Whole electrons as constraints: H₂BNO as the N–O bond stretches, (6e, 6o)

The model geometry is planar C2v, with these bond lengths in Å: N–O 1.17; B–N 1.33; each B–H 1.20. Angles: O–N–B 180°, H1–B–N 116°. From there N–O is set to r = 1.17, 2.3, 2.9 and 3.7 Å, the pieces moving rigidly. At each point H is the Coulomb Hamiltonian of 6 electrons in the 6 active orbitals of a ¹B₁ CASSCF/cc-pVDZ solution, with 8 inner orbitals (6 a₁, 1 b₁, 1 b₂) kept full. The orbitals are instead those of ¹A₁ at 1.17, 2.3 and 2.9 Å. This finite model is defined by its integrals in double precision, and its lower bounds say nothing about the continuum.

The active orbitals are rotated to diagonalize their Löwdin population on one side of the bond, A (O), assigned to A if that exceeds ½, and made natural within each side. At 3.7 Å, A has orbitals 1 and 2 of these (C2v labels), where outer means beyond the valence shells:
1 (a₁): O 2p
2 (b₂): O 2p
3 (a₁): on N; N 2s 51%, N 2p 47%
4 (b₁): π(B–N); N 2p 82%, B 2p 17%
5 (b₂): N 2p
6 (b₁): partly outer

E(r) is H's lowest singlet eigenvalue, in millihartree (mEh) from −155.179 hartree, and the stretching energy is E(3.7 Å) − E(1.17 Å). Do the density-matrix lower bounds share out fractions of an electron, and what does it buy to forbid that?

Energy bounds are rounded outwards (lower ones down, upper ones up). The gaps and percentages that follow come from the printed numbers, and are rounded up where marked ≤.

⟨H⟩ is linear in the one- and two-electron density matrices (the moments), so its minimum under conditions that every state obeys is a lower bound, here certified in interval arithmetic. The minimizing moments are called the optimum. With annihilators a, occupations n = a†a and their total N, ⟨B†B⟩ ≥ 0 for any linear combination B of monomials aa (D), a†a† (Q) or a†a (G). For aaa (T1) or a†aa (T2), the three-electron terms cancel in ⟨B†B + BB†⟩ ≥ 0. The moments are spin-invariant, and obey the sum rules ⟨X(N − 6)⟩ = ⟨XS_z⟩ = 0 for X = 1 or a†a.

A count K, meaning a sum of occupations with integer coefficients, has integer eigenvalues, so ⟨(K − j)(K − j − 1)⟩ ≥ 0 for every whole j. This cut is linear in the moments. It says that if ⟨K⟩ has the fractional part f, then K's variance is at least f(1 − f), where G only asks for 0.

Full CI gives a numerically exact trial state Ψ, and a stretching energy of 175.226 mEh. Each lower bound below is followed by its gap to the trial energy, as a share of that. N_A counts the active electrons on A, and is listed by its mean and variance (rounded and uncertified). A ! marks a variance that no state could have.
r | E ≤ | N_A in Ψ | E ≥ by DQG | its N_A | E ≥ by DQG+T1+T2 | its N_A
1.17 Å | −0.278 | 2.259, 0.602 | −6.77 (3.7%) | 2.258, 0.579 | −0.642 (0.21%) | 2.259, 0.600
2.3 Å | 194.390 | 1.997, 0.053 | 181.93 (7.1%) | 2.011, 0.059 | 193.520 (0.50%) | 2.001, 0.054
2.9 Å | 201.599 | 1.999, 0.005 | 193.11 (4.8%) | 2.013, 0.008 ! | 201.190 (0.23%) | 2.007, 0.005 !
3.7 Å | 174.948 | 2.000, 0.000 | 173.958 (0.56%) | 2.000, 0.000 | 174.947 (≤ 0.00058%) | 2.000, 0.000
At 3.7 Å neither optimum clearly breaks the cut for N_A, but other counts can still be too sharp.

At 3.7 Å, Ψ has the leading weights |112110⟩ 0.9957, |110211⟩ 0.0027, |110112⟩ 0.0016 (digits are occupations), and the mean occupations 1.00, 1.00, 1.99, 1.00, 1.00, 0.01. The DQG optimum has 1.00, 1.00, 1.99, 1.01, 1.00, 0.01. A search over coefficients 0 and ±1 now adds, at first one at a time, cuts that are violated by over 0.001 (n with no arrow counts both spins). Each line describes the optimum under the cuts above it, only the first few are shown, and a sum marked ≈ was taken before rounding. From DQG, each line's cut is the best of up to six tried.

From DQG, where E ≥ 173.958:
K = n₁↑ + n₂↑ + n₃↓ + n₄↑ + n₅↑ + n₆↓ − n₁↓ − n₃↑ − n₄↓ − n₅↓ − n₆↑ has the mean 0.5000 and the variance 0.2411, below 0.5000×0.5000 = 0.2500 (in Ψ, 0.5000 and 0.2575). Imposing ⟨K(K − 1)⟩ ≥ 0 gains next to nothing.
K = n₁↑ + n₂↑ + n₃↓ + n₅↑ + n₆↓ − n₃↑ − n₄↓ − n₅↓ − n₆↑ has the mean 0.4967 and the variance 0.2453, below 0.4967×0.5033 = 0.2500 (in Ψ, 0.4987 and 0.2556). Imposing ⟨K(K − 1)⟩ ≥ 0 gives E ≥ 174.038, with 8.1% of the gap closed so far.
K = n₂ + n₃↓ − n₃↑ − n₅↓ has the mean 0.5012 and the variance 0.2466, below 0.5012×0.4988 = 0.2500 (in Ψ, 0.5000 and 0.2501). Imposing ⟨K(K − 1)⟩ ≥ 0 gives E ≥ 174.073, with 12% of the gap closed so far.
K = n₃↑ + n₅ + n₆↑ − n₁ has the mean 0.9922 and the variance 0.0024, below 0.9922×0.0078 = 0.0077 (in Ψ, 0.9986 and 0.0015). Imposing ⟨K(K − 1)⟩ ≥ 0 gives E ≥ 174.103, with 15% of the gap closed so far.
K = n₃↓ + n₄↑ + n₅↑ + n₆↓ − n₂↓ has the mean 1.4996 and the variance 0.2459, below 0.4996×0.5004 = 0.2500 (in Ψ, 1.5000 and 0.2510). Imposing ⟨(K − 1)(K − 2)⟩ ≥ 0 gives E ≥ 174.118, with 16% of the gap closed so far.

At 2.3 Å, the orbitals are 1 [O 2p, b₂], 2 [O 2p, a₁], 3 [π(B–N), b₁], 4 [on N, a₁], 5 [N 2p, b₂] and 6 [π*(B–N), b₁], with the first 2 on A. Ψ has the leading weights |112110⟩ 0.912, |102210⟩ 0.026, |122010⟩ 0.020, |110112⟩ 0.017, and the mean occupations 1.01, 0.99, 1.95, 1.01, 0.99, 0.05. The DQG optimum has 1.03, 0.98, 1.89, 1.11, 0.93, 0.06.

From DQG, where E ≥ 181.93:
K = n₂ + n₄ + n₆↑ has the mean 0.981 + 1.110 + 0.028 ≈ 2.120 and, from its terms' variances and covariances, the variance 0.083 + 0.132 + 0.027 + 2(−0.094 − 0.002 − 0.009) ≈ 0.033, below 0.120×0.880 = 0.106 (in Ψ, 2.025 and 0.027). Imposing ⟨(K − 2)(K − 3)⟩ ≥ 0 gives E ≥ 182.42, with 3.9% of the gap closed.
K = n₃ + n₅ + n₆↓ has the mean 2.861 and the variance 0.088, below 0.861×0.139 = 0.120 (in Ψ, 2.966 and 0.036). Imposing ⟨(K − 2)(K − 3)⟩ ≥ 0 gives E ≥ 182.75, with 6.6% of the gap closed so far.
K = n₃ + n₆ has the mean 1.942 and the variance 0.044, below 0.942×0.058 = 0.055 (in Ψ, 2.000 and 0.001). Imposing ⟨(K − 1)(K − 2)⟩ ≥ 0 gives E ≥ 182.91, with 7.9% of the gap closed so far.
K = n₂ + n₄ has the mean 2.090 and the variance 0.060, below 0.090×0.910 = 0.082 (in Ψ, 2.002 and 0.004). Imposing ⟨(K − 2)(K − 3)⟩ ≥ 0 gives E ≥ 183.06, with 9.1% of the gap closed so far.

The lower bounds after up to 40 such cuts each (at most 12 a round), with the share of each gap that the cut for N_A alone closes, and that all of them close (– if the search found none violated by over 0.001 at the start, or there was no gap):
r | DQG and cuts | N_A alone | all cuts | DQG+T1+T2 and cuts | N_A alone | all cuts
1.17 Å | −6.75 (3.7%) | – | 0.3% | −0.642 (0.21%) | – | –
2.3 Å | 183.10 (6.4%) | – | 9.4% | 193.520 (0.50%) | – | –
2.9 Å | 193.81 (4.4%) | 0.2% (E ≥ 193.13) | 8.2% | 201.191 (0.23%) | 0.2% (E ≥ 201.191) | 0.2%
3.7 Å | 174.352 (0.34%) | – | 40% | 174.947 (≤ 0.00058%) | – | –

At 3.7 Å, DQG with cuts (8.7 s, the whole search included) is still looser than DQG+T1+T2 without (0.9 s). In this orbital space the stretching energy is at least 173.958 − (−0.278) = 174.236 mEh by DQG, and at least 174.947 − (−0.278) = 175.225 by DQG+T1+T2.